Weighted cluster bounds for the depleted Kondo model on the triangular necklace at n = 1

Spin-½ electrons move on an infinite one-dimensional lattice with sites A, B and C in each cell. Each site i of kind A also has a localized spin ½, labelled i′. Each cell's bonds, with the far end's cell offset in brackets, are of three types:
  α (in triangles): A–B, A–C, with t = 1
  β (in triangles): B–C, with t = 1
  γ (backbone): A–A(1), with t = 0.5
Coordination numbers are 4 for A, and 2 for B and C.

  H = −Σ_bonds t T_ij + Σ_sites J_K S_i·S_i′,

with T_ij = Σ_σ (c†_iσ c_jσ + h.c.), n_i = n_i↑ + n_i↓ and S_i the spin at i. Here J_K = −4 on A; J_K = 0 on B and C. There is n = 1 electron per site, and e is the ground-state energy per site. How well do clusters of 2 to 6 sites, and stars, bound e from below?

Bounds are rounded outwards (lower ones down, upper ones up), and levels are rounded down unless marked “about”. Unless stated otherwise, gaps and percentages come from the printed numbers.

Single bonds. Sharing each site's terms equally among its bonds writes H as a sum of two-site operators h.
  α, 2 per cell (1 = A, 2 = B): h = −T_12 − S_1·S_1′. With N = 0 to 4 electrons the lowest levels are 0, −0.125 − 0.125√65 ≥ −1.1328, −2.0373, −0.125 − 0.125√65 ≥ −1.1328 and 0.
  β, 1 per cell (1 = B, 2 = C): h = −T_12. The levels are 0, −1, −2, −1 and 0.
  γ, 1 per cell (1 = A, 2 = A): h = −0.5 T_12 − (S_1·S_1′ + S_2·S_2′). The levels are 0, −0.75, 0.25 − 0.25√33 ≥ −1.1862, −0.75 and 0.
The minima add, so e ≥ [2 × (−2.0373) − 2 − 1.1862]/3 ≥ −2.4203.

Stars. Give each site its own terms and half of each of its bonds. Its neighbours then enter through a single orbital 2, with hopping ½√(Σt²).
  A: Σt² = 2 × 1² + 2 × 0.5², so h = −√0.625 T_12 − 4 S_1·S_1′, with lowest levels 0, −0.5 − 0.25√14 ≥ −1.4355, −2, −0.5 − 0.25√14 ≥ −1.4355 and 0 for N = 0 to 4.
  B and C: Σt² = 2 × 1², so h = −√0.5 T_12, with lowest levels 0, −0.5√2 ≥ −0.7072, −√2 ≥ −1.4143, −0.5√2 ≥ −0.7072 and 0 for N = 0 to 4.
So e ≥ [−2.0000 + 2 × (−1.4143)]/3 ≥ −1.6096.

Upper bounds come from trial states. Uncorrelated sites, filled at random so as to minimize just the on-site terms, have energy −1/3. A Fermi sea among frozen local spins (hardly any net spin) gives e ≤ −1.3018. Matrix-product states of bond dimension 16, 40 and 100 give e ≤ −1.3091, −1.3110 and −1.3119. A gap is the distance from a lower bound to −1.3119, relative to the energy −1/3 + 1.3119 ≈ 0.9786 gained over the uncorrelated sites.

Anderson's clusters. Averaging a ground state over the lattice's symmetries keeps its energy and gives equivalent terms equal means. The equivalent sites are B ~ C. So if a cluster operator h has the same total coefficient, for each type of term, as one cell of H − μ Σ n_i, then 3e − 3μ = ⟨h⟩, which is at least the lowest level λ of h over all sectors of particle number and Sᶻ. Each bound has its own best μ, and a cluster's means refer to a mixture of the lowest states of h with the right density. Several clusters (I, II, …) may share h, and then their λ add. In equal sharing, each of them counts once for every symmetric copy that it has per cell. The table gives the lower bound on e when each total is shared equally, and when the shares are optimized. Sites are named by position, so B1 is site B of cell 1.
row | sites | shape | bonds | largest sector | equal weights | optimized | gap | seconds
(a) | A0 B0 C0; A0 B0 A1 | triangle; path | 2α 1β; 1α 1γ | 28 | −1.8881 | −1.4496 | 14% | 0.2
(b) | A0 B0 C0 A1 | triangle, one dangling site | 2α 1β 1γ | 104 | −1.4502 | −1.4101 | 10% | 0.1
(c) | A0 B0 C0 A1 B1 | triangle, two dangling sites | 3α 1β 1γ | 325 | −1.5625 | −1.4010 | 9.1% | 0.5
(d) | A0 A1 B1 C1 A2 | triangle, two dangling sites | 2α 1β 2γ | 650 | −1.4269 | −1.3439 | 3.3% | 0.5
(e) | A0 B0 C0 A1 B1 C1 | two triangles | 4α 2β 1γ | 1250 | −1.3849 | −1.3849 | 7.5% | 0.4
With equal weights (c) loses to some smaller cluster. Optimized, (d) with 5 sites beats every equal-weight row.

Number the sites as listed, from 1. Row (a) has bonds α 12 13, β 23 in I and α 12, γ 13 in II. Its optimized weights, at μ = 0.99, round to
  h on I = −1.79(T_12 + T_13)/2 − T_23 − 1.04 S_1·S_1′ − 0.56 n_1 − 2(n_2 + n_3)/2.
  h on II = −0.21 T_12 − 0.5 T_13 − 2.36 S_1·S_1′ − 0.6 S_3·S_3′ − 0.24 n_1 − 0.19 n_3 + 0.02 n_2.
With 0, 1, 2, … electrons the lowest levels are about 0.00, −2.81, −5.495, −5.495, −5.495, −5.495, −5.12 on I; 0.00, −1.17, −1.813, −1.824, −1.822, −1.55, −0.82 on II. The proved minima give e ≥ [−5.4948 − 1.8243 + 0.99 × 3]/3 = −1.4497. A separate certificate, not shown, has less rounded coefficients, and its own minima over all particle numbers give −1.4496.

Row (b) has bonds α 12 13, β 23, γ 14. Its optimized weights, at μ = 1, round to
  h = −2(T_12 + T_13)/2 − T_23 − 0.5 T_14 − 4 S_1·S_1′ − 0.9 n_1 − 0.1 n_4 − 2(n_2 + n_3)/2.
The levels are about 0.00, −3.40, −6.25, −6.90, −7.230, −7.230, −7.230, −7.00, −6.00. The proved minimum gives e ≥ [−7.2302 + 1 × 3]/3 ≥ −1.4101.

Row (c) has bonds α 12 13 45, β 23, γ 14. Its optimized weights, at μ = 1, round to
  h = −1.9(T_12 + T_13)/2 − 0.1 T_45 − T_23 − 0.5 T_14 − 3.46 S_1·S_1′ − 0.54 S_4·S_4′ − 0.85 n_1 − 0.15 n_4 − 2(n_2 + n_3)/2.
The levels are about 0.00, −3.25, −6.04, −6.75, −7.195, −7.203, −7.203, −7.203, −7.200, −6.91, −6.00. The proved minimum gives e ≥ [−7.2031 + 1 × 3]/3 ≥ −1.4011. A separate certificate with less rounded coefficients gives −1.4010.

Row (d) has bonds α 23 24, β 34, γ 12 25. In its certificate, at μ = 1, h is the sum over rows of the coefficient times the average of the operators.
operators | equal share | mean at equal shares (uncertified) | optimized coefficient, rounded
S_i·S_i′ on A, total −4:
  S_1·S_1′, S_5·S_5′ | 2/3 | 0.08 | −0.22
  S_2·S_2′ | 1/3 | 0.09 | −3.78
n_i on A, total −1:
  n_1, n_5 | 2/3 | 1.66 | −0.05
  n_2 | 1/3 | 0.76 | −0.95
The terms that leave no choice add −2(T_23 + T_24)/2 − T_34 − 0.5(T_12 + T_25)/2 − 2(n_3 + n_4)/2.
The levels are about 0.00, −3.38, −6.24, −6.78, −6.982, −7.032, −7.032, −7.032, −7.031, −6.85, −6.00. The proved minimum gives e ≥ [−7.0316 + 1 × 3]/3 ≥ −1.3439. Equal weights let ⟨n_1⟩ exceed ⟨n_2⟩ by 0.90, and the optimum brings both to about 1.17.

Reweighting (d) gains 0.0830, or 72% of its gap at equal weights. By the unrounded bounds of separate runs, reweighting only n_i gives 50% of that gain and only S_i·S_i′ gives under 1%.

The gap 0.0320 of (d) splits among the terms of H by the difference of their uncertified means:
term | coefficient per site | mean in the bound | in the best trial state | part of the gap
T_ij on α bonds | −2/3 | 0.6107 | 0.5553 | 0.037
T_ij on β bonds | −1/3 | 1.7084 | 1.8061 | −0.033
T_ij on γ bonds | −1/6 | 0.9405 | 0.6910 | 0.042
S_i·S_i′ on A | −4/3 | 0.1579 | 0.1685 | −0.014

Result: −1.3439 ≤ e ≤ −1.3119, a gap of 3.3%. The lower bound comes from row (d), as worked above. The best mean-field energy found, −1.3018, is too high by 0.0101 to 0.0421.